Intensity-dependent Rabi model with a Stark term and a Kerr term: bounds on ⟨σz⟩

A doublet (σz = ±1, σ₊ = σ₋† = |↑⟩⟨↓|) couples to an untruncated oscillator a. In units of a's quantum,
H = a†a + σz + 0.25σz a†a + 0.2a†²a² + 0.2(a√(a†a) + √(a†a)a†)(σ₊ + σ₋).
Enclose ⟨σz⟩ in the lowest of the states that H connects to |0,↑⟩ (no quanta).

Bounds are rounded outwards (lower ones down, upper ones up), and pivots are rounded down. Widths come from the printed numbers.

a√(a†a)σ₋ annihilates |0,↑⟩, and √(a†a)a†σ₋ and √(a†a)a†σ₊ alternately generate |0,↑⟩, |1,↓⟩, |2,↑⟩, |3,↓⟩, |4,↑⟩, …. In this chain d(n) = ⟨n|H|n⟩ and β(n) = ⟨n−1|H|n⟩², counting sites from 0.
|2j,↑⟩: d(2j) = 2j + 1 + 0.25(2j) + 0.2(2j)(2j−1) = 0.8j² + 2.1j + 1, β(2j) = 0.04(2j)².
|2j+1,↓⟩: d(2j+1) = (2j+1) − 1 − 0.25(2j+1) + 0.2(2j+1)(2j) = 0.8j² + 1.9j − 0.25, β(2j+1) = 0.04(2j+1)².
Thus d = 1, −0.25, 3.9, 2.45, 8.4, 6.75, 14.5, 12.65, … and β = 0, 0.04, 0.16, 0.36, 0.64, 1, 1.44, 1.96, ….

The lowest state is a trial state for H + εσz, whose lowest level therefore obeys E(ε) ≤ E(0) + ε⟨σz⟩. So E(0) is needed from above, and E(±ε) from below. The state ψ = (8, −50, 5, −1) has Σψ² = 2590 and Σdψ² = 64 − 625 + 97.5 + 2.45 = −461.05, and the links subtract 2(400√0.04 + 250√0.16 + 5√0.36) ≥ 366, so ⟨H⟩ ≤ (−461.05 − 366)/2590 ≤ −0.3193. Its own value of σz, (64 − 2500 + 25 − 1)/2590 ≈ −0.931, is no bound.

For ε = 0.05, d(2j) = 0.8j² + 2.1j + 1.05 and d(2j+1) = 0.8j² + 1.9j − 0.3. For any weight q > 0, a link can lower the energy by at most qψ(n)² + (β/q)ψ(n−1)², by a completed square. So H ≥ diag R, with R(n) = d(n) − q(n) − β(n+1)/q(n+1) and q(0) = 0. The weights q(2j) = 2(2j) and q(2j+1) = 0.8(2j+1) give
R(2j) = 0.8j² + 2.1j + 1.05 − 2(2j) − 0.05(2j+1) = 0.8j² − 2j + 1,
R(2j+1) = 0.8j² + 1.9j − 0.3 − 0.8(2j+1) − 0.02(2j+2) = 0.8j² + 0.26j − 1.14.
Beyond site 3, R(n) ≥ R(4) = 0.2 ≥ x = −0.3666, so there the pivots of H − x, eliminated inwards by p(n) = d(n) − x − β(n+1)/p(n+1), are at least q(n). From q(4) = 8, rounding down:
p(3): 2.7666 − 0.64/8 → 2.6866
p(2): 4.3166 − 0.36/2.6866 → 4.1826
p(1): 0.0666 − 0.16/4.1826 → 0.0283
p(0): 1.4166 − 0.04/0.0283 → 0.0031
All are positive, so E(0.05) ≥ −0.3666.

For ε = −0.05, d(2j) = 0.8j² + 2.1j + 0.95 and d(2j+1) = 0.8j² + 1.9j − 0.2. The same q gives R(2j) = 0.8j² − 2j + 0.9 and R(2j+1) = 0.8j² + 0.26j − 1.04. Beyond site 3, R(n) ≥ R(4) = 0.1 ≥ x = −0.273, and from q(4) = 8:
p(3): 2.773 − 0.64/8 → 2.693
p(2): 4.123 − 0.36/2.693 → 3.9893
p(1): 0.073 − 0.16/3.9893 → 0.0328
p(0): 1.223 − 0.04/0.0328 → 0.0034
So E(−0.05) ≥ −0.273.

Hence ⟨σz⟩ ≥ (−0.3666 + 0.3193)/0.05 = −0.946 and ⟨σz⟩ ≤ (−0.3193 + 0.273)/0.05 = −0.926. With more digits in the energies:
last site kept | ε | lower | upper | width/range of σz
1 | ±0.1 | −1.36 | 0.69 | 1.0
1 | ±0.01 | −4.87 | 2.96 | 3.9
1 | ±0.001 | −40.1 | 38.2 | 39
3 | ±0.1 | −0.944 | −0.928 | 0.0080
3 | ±0.01 | −0.9413 | −0.9326 | 0.0044
3 | ±0.001 | −0.973 | −0.901 | 0.036
6 | ±0.1 | −0.944 | −0.928 | 0.0080
6 | ±0.01 | −0.9377 | −0.9362 | 7.5e-4
6 | ±0.001 | −0.93703 | −0.93688 | 7.5e-5

The curvature −E″(0) ≈ 0.14 adds about 0.14|ε| to the width at small ε, while errors in the energies are divided by |ε|. From the row with last site 6 and ε = ±0.001, −0.93703 ≤ ⟨σz⟩ ≤ −0.93688.